Density inequalities against level counting for Tl

In atomic units and in the continuum, 81 electrons around a fixed charge 81 have H = Σ (pᵢ²/2 − 81/rᵢ) + Σ 1/rᵢⱼ, with 3240 pairs. Bound the lowest energy E.

Final and intermediate bounds are rounded outwards (lower ones down, upper ones up) unless marked ≈, with the constant K rounded down. Gaps come from the printed bounds.

1. No repulsion. The kinetic energy at density ρ is at least K∫ρ^(5/3) (Lieb–Thirring), with K = 2.23 (Frank, Hundertmark, Jex and Nam), and Kρ^(5/3) − Wρ ≥ −cW₊^(5/2) with c = 0.4(0.6/K)^(3/2). Here c ≤ 0.0559. Write 81/r = W + 81/0.47, so that W > 0 only for r < 0.47 and ∫W₊^(5/2) = (5π²/4)·81^(5/2)·√0.47 ≤ 499500. Then E ≥ −0.0559·499500 − 81·81/0.47 ≥ −41890.

2. Screening. By Lieb and Oxford, Σ 1/rᵢⱼ averages at least the Hartree energy D less 1.68∫ρ^(4/3). Since 1.68ρ^(4/3) ≤ 0.06ρ^(5/3) + 0.84²ρ/0.06, that costs 0.84²·81/0.06 ≤ 952.6 and leaves K = 2.17, with c ≤ 0.0582. By convexity D ≥ ∫ρu/r − ½∫u′²dr for any u(r) with u(0) = 0.
Take u = 81 − 81(1 − x)² for x = r/0.42 below 1, and u = 81 beyond. Then (81 − u)/r = W, with W = 81(1 − x)²/r inside and W = 0 outside.
½∫u′²dr = (81²·4/3)/0.84 ≤ 10420 and ∫W₊^(5/2) = 4π·(512/693)·81^(5/2)·√0.42 ≤ 355300, so
E ≥ −0.0582·355300 − 10420 − 952.6 ≥ −32060.
With u = 81 − 81/(1 + 3.7r)² the potential left over has rW = 81/(1 + 3.7r)².
½∫u′²dr = 2·81²·3.7/5 ≤ 9711 and ∫W₊^(5/2) = (35π²/32)·81^(5/2)/√3.7 ≤ 331400, so
E ≥ −0.0582·331400 − 9711 − 952.6 ≥ −29960.

3. Counting levels instead. Without repulsion the electrons fill the shells −6561/(2n²) as 2, 8, 18, 32, 21, and E ≥ −(6561/2)·(2 + 8/4 + 18/9 + 32/16 + 21/25) ≥ −29000.

4. A trial state. For this bound, take the filling 1s² 2p⁶ 2s² 3d¹⁰ 3s² 3p⁶ 4f¹⁴ 4s² 4p⁶ 4d¹⁰ 5g¹⁸ 5s² 5p¹, which needn't be the atom's own. Average over determinants and drop exchange. By Newton's theorem each pair repels by at most ⟨1/r⟩ of its later member, so each subshell sees a point charge Z* and can be hydrogenic. Within a nodeless one there is a further factor 1 − C(4n, 2n)/16ⁿ, at most 5/8 for 1s, 0.73 for 2p, 0.78 for 3d, 0.81 for 4f and 0.83 for 5g. Some combination of hydrogenic 2p, 3p, 4p and 5p is orthogonal to the 2p, 3p and 4p already chosen, and serves as 5p with energy at most −Z*²/50; likewise for 2s, 3s, 3p, 4s, 4p, 4d and 5s.
1s²: Z* = 81 − 5/16 = 80.6875, energy −2·80.6875²/2 ≤ −6510
2p⁶: Z* = 81 − 2 − 2.5·0.73 = 77.175, energy −6·77.175²/8 ≤ −4466
2s²: Z* = 81 − 8 − 0.5 = 72.5, energy −2·72.5²/8 ≤ −1314
3d¹⁰: Z* = 81 − 10 − 4.5·0.78 = 67.49, energy −10·67.49²/18 ≤ −2530
3s²: Z* = 81 − 20 − 0.5 = 60.5, energy −2·60.5²/18 ≤ −406
3p⁶: Z* = 81 − 22 − 2.5 = 56.5, energy −6·56.5²/18 ≤ −1064
4f¹⁴: Z* = 81 − 28 − 6.5·0.81 = 47.735, energy −14·47.735²/32 ≤ −996
4s²: Z* = 81 − 42 − 0.5 = 38.5, energy −2·38.5²/32 ≤ −92
4p⁶: Z* = 81 − 44 − 2.5 = 34.5, energy −6·34.5²/32 ≤ −223
4d¹⁰: Z* = 81 − 50 − 4.5 = 26.5, energy −10·26.5²/32 ≤ −219
5g¹⁸: Z* = 81 − 60 − 8.5·0.83 = 13.945, energy −18·13.945²/50 ≤ −70
5s²: Z* = 81 − 78 − 0.5 = 2.5, energy −2·2.5²/50 = −0.25
5p¹: Z* = 81 − 80 = 1, energy −1²/50 = −0.02
The sum is −17890.27, and rounding up, E ≤ −17890.

Result: −29000 ≤ E ≤ −17890. Relative to the trial state's total binding, 17890, the gaps are 134% (Lieb–Thirring), 79.2% (quadratic screening), 67.5% (algebraic screening) and 62.1% (bare shells). A numerical mean field gives −18960 (uncertified), 10040 above the lower bound and 1070 below the upper. Steps 1 and 3 bound the same operator, and step 1 is 12890 lower. With its radius retuned it scales as 1/K, so the semiclassical K = 2.871 would give −41890·2.23/2.871 ≈ −32500. Screening wins back 11930, which is less than that loss of 12890.